Sharing out the kinetic energy in Be₂H₆¹³⁺ as a piece of the simple cubic lattice

Nuclei 1–8, of charges 1, 4, 1, 1, 1, 1, 4, 1, are fixed at (0,0,0), (0,1,0), (1,0,1), (1,1,0), (1,1,1), (1,2,0), (2,1,1) and (2,2,1), in units of 0.6. An electron in ℝ³, at distances r₁, …, r₈ from them, has H = −½Δ − 1/r₁ − 4/r₂ − 1/r₃ − 1/r₄ − 1/r₅ − 1/r₆ − 4/r₇ − 1/r₈ in atomic units. How well do fragments of fewer than 8 nuclei bound its ground energy E from below?

Bounds are rounded outwards (lower ones down, upper ones up). Gaps, and the percentages of them closed, come from the printed bounds.

The point group Ci makes the sites within {1,8}, {2,7}, {3,6} and {4,5} equivalent. The distances are
site | to 1 | to 2 | to 3 | to 4 | to 5 | to 6 | to 7 | to 8
1 | 0 | 0.6 | 0.849 | 0.849 | 1.04 | 1.34 | 1.47 | 1.8
2 | 0.6 | 0 | 1.04 | 0.6 | 0.849 | 0.849 | 1.34 | 1.47
3 | 0.849 | 1.04 | 0 | 0.849 | 0.6 | 1.34 | 0.849 | 1.34
4 | 0.849 | 0.6 | 0.849 | 0 | 0.6 | 0.6 | 0.849 | 1.04

If H is an average of Hamiltonians with charges on fewer sites, E is at least the average of their ground energies, since H's ground state is a trial state for each of these fragments. If each fragment's weight is shared among its images under Ci, it's enough to match the total charges 2 on {1,8}, 8 on {2,7}, 2 on {3,6} and 2 on {4,5}. Single atoms do best with charge 14 each and the weights 1/7, 4/7, 1/7 and 1/7, which gives E ≥ −98. For more sites, a search with linear programs picks weights, and charges in steps of 1. Beyond pairs it skips some sets of sites, favouring the most spread out. Pairs are certified in spheroidal coordinates, larger fragments by Birman–Schwinger.

With nearest-neighbour pairs:
−½Δ − 4/r₁ − 10/r₂ (sites 0.6 apart) ≥ −56.71, weight 1/2
−½Δ − 10/r₂ − 4/r₄ (sites 0.6 apart) ≥ −56.71, weight 3/10
−½Δ − 10/r₃ − 4/r₅ (sites 0.6 apart) ≥ −56.71, weight 1/5
The charges add up: (1/2)(4) = 2 on {1,8}; (1/2)(10) + (3/10)(10) = 8 on {2,7}; (1/5)(10) = 2 on {3,6}; (3/10)(4) + (1/5)(4) = 2 on {4,5}. So E ≥ −(1/2)(56.71) − (3/10)(56.71) − (1/5)(56.71) ≥ −56.71.

With all pairs:
−½Δ − 7/r₁ − 7/r₅ (sites 1.04 apart) ≥ −31.46, weight 2/7
−½Δ − 7/r₂ − 7/r₇ (sites 1.34 apart) ≥ −29.77, weight 4/7
−½Δ − 7/r₃ − 7/r₆ (sites 1.34 apart) ≥ −29.77, weight 1/7
The charges add up: (2/7)(7) = 2 on {1,8}; (4/7)(14) = 8 on {2,7}; (1/7)(14) = 2 on {3,6}; (2/7)(7) = 2 on {4,5}. So E ≥ −(2/7)(31.46) − (4/7)(29.77) − (1/7)(29.77) ≥ −30.26.

With triples:
−½Δ − 4/r₁ − 4/r₂ − 5/r₇ (sites 0.6, 1.47, 1.34 apart) ≥ −19.92, weight 1/112
−½Δ − 5/r₁ − 4/r₄ − 5/r₇ (sites 0.849, 1.47, 0.849 apart) ≥ −21.68, weight 11/28
−½Δ − 5/r₂ − 4/r₃ − 5/r₇ (sites 1.04, 1.34, 0.849 apart) ≥ −21.58, weight 1/2
−½Δ − 4/r₂ − 4/r₄ − 5/r₇ (sites 0.6, 1.34, 0.849 apart) ≥ −21.66, weight 1/16
−½Δ − 5/r₂ − 5/r₄ − 6/r₇ ≥ −29.16, weight 1/28
The charges add up: (1/112)(4) + (11/28)(5) = 2 on {1,8}; (1/112)(9) + (11/28)(5) + (1/2)(10) + (1/16)(9) + (1/28)(11) = 8 on {2,7}; (1/2)(4) = 2 on {3,6}; (11/28)(4) + (1/16)(4) + (1/28)(5) = 2 on {4,5}. So E ≥ −(1/112)(19.92) − (11/28)(21.68) − (1/2)(21.58) − (1/16)(21.66) − (1/28)(29.16) ≥ −21.89.

With quadruples:
−½Δ − 3/r₁ − 3/r₂ − 3/r₆ − 4/r₇ (sites 0.6, 1.34, 1.47, 0.849, 1.34, 1.04 apart) ≥ −16.77, weight 11/45
−½Δ − 4/r₁ − 4/r₂ − 4/r₇ − 4/r₈ (sites 0.6, 1.47, 1.8, 1.34, 1.47, 0.6 apart) ≥ −21.87, weight 47/360
−½Δ − 5/r₁ − 4/r₄ − 3/r₅ − 4/r₇ (sites 0.849, 1.04, 1.47, 0.6, 0.849, 0.6 apart) ≥ −25.37, weight 2/45
−½Δ − 4/r₂ − 4/r₃ − 4/r₆ − 4/r₇ (sites 1.04, 0.849, 1.34, 1.34, 0.849, 1.04 apart) ≥ −21.61, weight 19/120
−½Δ − 4/r₂ − 4/r₄ − 5/r₇ (sites 0.6, 1.34, 0.849 apart) ≥ −21.66, weight 19/45
The charges add up: (11/45)(3) + (47/360)(8) + (2/45)(5) = 2 on {1,8}; (11/45)(7) + (47/360)(8) + (2/45)(4) + (19/120)(8) + (19/45)(9) = 8 on {2,7}; (11/45)(3) + (19/120)(8) = 2 on {3,6}; (2/45)(7) + (19/45)(4) = 2 on {4,5}. So E ≥ −(11/45)(16.77) − (47/360)(21.87) − (2/45)(25.37) − (19/120)(21.61) − (19/45)(21.66) ≥ −20.65.

All 8 nuclei together, with 9 Sturmian shells each, give −19.38 ≤ E ≤ −19.09 in 1.7 s. Gaps are measured from −19.09.
fragments | site sets tried | lower | gap/(−E) | previous gap closed | added time
atoms | 4 | −98 | 413% | – | –
nearest-neighbour pairs | 4 | −56.71 | 197% | 52% | 0.5 s
all pairs | 16 | −30.26 | 59% | 70% | 0.4 s
triples | 15 | −21.89 | 15% | 75% | 14 s
quadruples | 12 | −20.65 | 8.2% | 44% | 23 s

By weight, the chosen pairs are 1.25 apart, against 0.963 over all 28 pairs. Searching again without one pair and its equivalents takes −30.26 to −37.67 for {2,7}, −30.61 for {1,5} and −30.53 for {3,6}. The pair bound lets each fragment choose its own state, with these uncertified moments:
state | ⟨−½Δ⟩ | ⟨1/r⟩ at 1,8 | ⟨1/r⟩ at 2,7 | ⟨1/r⟩ at 3,6 | ⟨1/r⟩ at 4,5
{1,5}, charges 7, 7 | 23.5 | 3.92 | – | – | 3.92
{2,7}, charges 7, 7 | 24.2 | – | 3.86 | – | –
{3,6}, charges 7, 7 | 24.2 | – | – | 3.86 | –
all 8 | 6.5 | 1.18 | 2.17 | 1.23 | 1.79
On average they pay 24.0 of kinetic energy for 54.3 of attraction, where the real state pays 6.5 for 25.6.

The nuclei repel by at least 87.37, so the −56.71 from nearest-neighbour pairs, unlike the atoms' bound, puts this geometry above −8, the energy of Be³⁺ and 7 distant bare nuclei.